The best shape of cluster for the infinite-U Hubbard model on the diamond chain at n = 1/3

Spin-½ electrons move on an infinite one-dimensional lattice with sites A, B and C in each cell, and the operators c are projected so that no site is doubly occupied. Each cell's bonds, with the far end's cell offset in brackets, are A–B, A–C, B–A(1), C–A(1). Coordination numbers are 4 for A, and 2 for B and C.

  H = −Σ_bonds t T_ij,

with T_ij = Σ_σ (c†_iσ c_jσ + h.c.) and n_i = n_i↑ + n_i↓. Here t = 1. There are n = 1/3 electrons per site, or 1 per cell, and e is the ground-state energy per site.

Which of these clusters of five sites gives the highest lower bound on e? Sites are named by position, so B1 is site B of cell 1.
  (a) B0 A1 B1 A2 B2
  (b) A0 B0 A1 B1 A2
  (c) A0 B0 A1 B1 C1
  (d) B0 C0 A1 B1 C1
  (e) A0 B0 C0 A1 B1

Bounds are rounded outwards (lower ones down, upper ones up). Gaps come from the printed numbers.

Averaging a ground state over the lattice's symmetries keeps its energy and gives equivalent terms equal means. The equivalent sites are B ~ C. So if a cluster operator h has the same total coefficient, for each type of term, as one cell of H − μ Σ n_i, then 3e − μ = ⟨h⟩, which is at least the lowest level λ of h over all sectors of particle number and Sᶻ. Each bound has its own best μ, and a cluster's means refer to a mixture of the lowest states of h with the right density. A cell has four bonds, so with the sites numbered as listed, equal weights are:
cluster | bonds | shape | weight of a bond | of a site (A, B)
(a) | 12 23 34 45 | path | 1 | 1/2, 2/3
(b) | 12 23 34 45 | path | 1 | 1/3, 1
(c) | 12 23 34 35 | tree | 1 | 1/2, 2/3
(d) | 13 23 34 35 | star | 1 | 1, 1/2
(e) | 12 13 24 34 45 | 4-ring, one dangling site | 4/5 | 1/2, 2/3

Upper bounds come from trial states. Uncorrelated sites, filled at random, have energy 0. A Fermi sea with one fixed spin direction on each site (a net spin of 0.17 per site) gives e ≤ −0.6002. Matrix-product states of bond dimension 16, 40 and 100 give e ≤ −0.6739, −0.6755 and −0.6757. A gap is the distance from a lower bound to −0.6757, relative to the energy 0.6757 gained over the uncorrelated sites.

Each bound is at its best μ. N lists the particle numbers in one optimal mixture, with uncertified probabilities.
cluster | equal weights | optimized weights | gap | N | seconds
(a) | −0.8200 | −0.7878 | 17% | 1 (0.285), 2 (0.715) | <0.1
(b) | −0.8011 | −0.7907 | 17% | 1 (0.11), 2 (0.89) | <0.1
(c) | −0.8080 | −0.7698 | 14% | 1 (0.28), 2 (0.72) | <0.1
(d) | −0.7454 | −0.7454 | 10% | 1 (0.45), 2 (0.55) | <0.1
(e) | −0.7752 | −0.7582 | 12% | 1 (0.28), 2 (0.72) | <0.1

Cluster (d) is best either way. More bonds do not settle it: (e) has 5, against 4 in (d). Reweighting helps (c) most, by 0.0382.

The weights of (b), at μ = −1.56, round to
  h = −1.46(T_12 + T_45)/2 − 2.54(T_23 + T_34)/2 + 0.68(n_1 + n_5)/2 + 0.88 n_3 + 3.12(n_2 + n_4)/2.
With 0, 1, 2, … electrons the lowest levels are about 0.00, −0.811, −0.812, −0.38, 1.52, 4.68. The proved minimum gives e ≥ [−0.8122 − 1.56]/3 ≥ −0.7908. A separate certificate, not shown, has less rounded coefficients, and its own minimum over all particle numbers gives −0.7907.

The weights of (e), at μ = −1.38, round to
  h = −1.43(T_12 + T_13)/2 − 2.05(T_24 + T_34)/2 − 0.52 T_45 + 0.54 n_1 + 0.84 n_4 + 2.39(n_2 + n_3)/2 + 0.37 n_5.
The levels are about 0.00, −0.896, −0.894, −0.33, 1.35, 4.14. The proved minimum gives e ≥ [−0.8965 − 1.38]/3 ≥ −0.7589. A separate certificate with less rounded coefficients gives −0.7582.

For (d) the weights, at μ = −0.89, round to
  h = −4(T_13 + T_23 + T_34 + T_35)/4 + 0.89 n_3 + 1.78(n_1 + n_2 + n_4 + n_5)/4.
The levels are about 0.00, −1.345, −1.347, −0.69, −0.01, 2.67. The proved minimum gives e ≥ [−1.3471 − 0.89]/3 = −0.7457. A separate certificate with less rounded coefficients gives −0.7454.

Two shapes can share H, each adding its own λ. Pairing (d) with (a), (b), (c) or (e) gains nothing at this precision.

Result: −0.7454 ≤ e ≤ −0.6757, a gap of 10%. The lower bound comes from the separate certificate for cluster (d). The best mean-field energy found, −0.6002, is too high by 0.0755 to 0.1452.